B–H stretches of fluoroborane with 2 quanta

In fluoroborane (SMILES BF), take 2 B–H bonds that share their B atom, and no other motion. With Δrᵢ a bond's extension and Morse parameters a = 1.67 Å⁻¹, let xᵢ = aᵢΔrᵢ ∈ ℝ, pᵢ = −i∂/∂xᵢ and yᵢ = 1 − exp(−xᵢ). Masses, angles and B3LYP/def2-TZVPP force constants, rounded, give in cm⁻¹

H = 50.9(p₁² + p₂²) − 4.83p₁p₂ + 34300(y₁² + y₂²) + 710y₁y₂.

With eigenvalues E₀ ≤ E₁ ≤ … counted by multiplicity, enclose the cluster E₃ to E₅, in which the bonds share 2 quanta. All claims are about this model, not about experiment.

Bounds, including derived ones and the highest Ritz value, are rounded outwards (lower ones down, upper ones up), and the fraction paid for each cross term is rounded up. Percentages come from the printed numbers.

Uncoupled, the Morse levels are 2642.627(v + ½) − 50.9(v + ½)². In products of those states the cluster's diagonal energies are 7598.3 for |20⟩, |02⟩; 7701.2 for |11⟩. Moving one quantum gives elements such as ⟨20|H|11⟩ = −63.3; for harmonic bonds 1 and 2 with a single quantum it would be −2.415·25.96 + 355/25.96 = −49.0, where 25.96 is √(34300/50.9). The eigenvalues of this block are the usual local-mode estimate, and are not bounds.

To count levels, pay for each cross term out of its two squares (2|ab| ≤ a² + b²). That leaves 0.952 of the pᵢ² terms and 0.989 of the yᵢ² terms, so H is at least a sum of Morse oscillators with levels 2564.204(v + ½) − 48.4568(v + ½)². It gives E₃ ≥ 7377.6, which is 164 too low. But it has just 6 states with at most 2 quanta, and the lowest of the others, |03⟩, proves E₆ ≥ 9651.1.

That is 1898 above the highest Ritz value in those 6 products, 7753.37, so Temple's inequality, with that Ritz vector's variance, gives E₅ ≥ 7743.29. For the other levels it would divide by spacings inside the cluster. Lehmann's method needs only the outer gap: if (H − λ)(H − 9651.1) is negative on a j-dimensional space, then E_(6−j) > λ. The table gives the distance between Lehmann's and Ritz's bounds before rounding, for three levels and for the widest in the cluster, which is also given relative to the cluster's spread of 208.

quanta in the basis | functions | E₀ | E₃ | E₅ | widest | widest/spread | time
≤ 2 | 6 | 0.062 | 8.3 | 10 | 10 | 4.8% | 20 ms
≤ 4 | 15 | 0.00032 | 1.4 | 0.62 | 1.4 | 0.67% | 20 ms
≤ 6 | 28 | 5.6×10⁻⁶ | 0.011 | 0.011 | 0.011 | 0.0053% | 20 ms
≤ 8 | 45 | 2.1×10⁻⁷ | 0.00028 | 0.00030 | 0.00034 | 0.00016% | 30 ms

The best enclosures are 2616.36240 ≤ E₀ ≤ 2616.36241 and the following. The last column is the Ritz state's weight on products with all quanta in one bond, uncertified.

level | enclosure | block's eigenvalue | which is | weight
E₃ | [7541.93463, 7541.93492] | 7545.18 | too high | 0.75
E₄ | [7596.93382, 7596.93417] | 7600.12 | too high | 1.00
E₅ | [7749.50362, 7749.50393] | 7752.60 | too high | 0.25

The same calculation encloses the lower clusters. The lowest 2 levels of a cluster span [92.485, 92.486] with 1 quantum and [54.998, 55.000] with 2. So for these B–H bonds the span provably shrinks from 1 to 2 quanta.

Gaps and ratios use the printed bounds unless stated. Intermediate decimals and uncertified values are each rounded from full precision.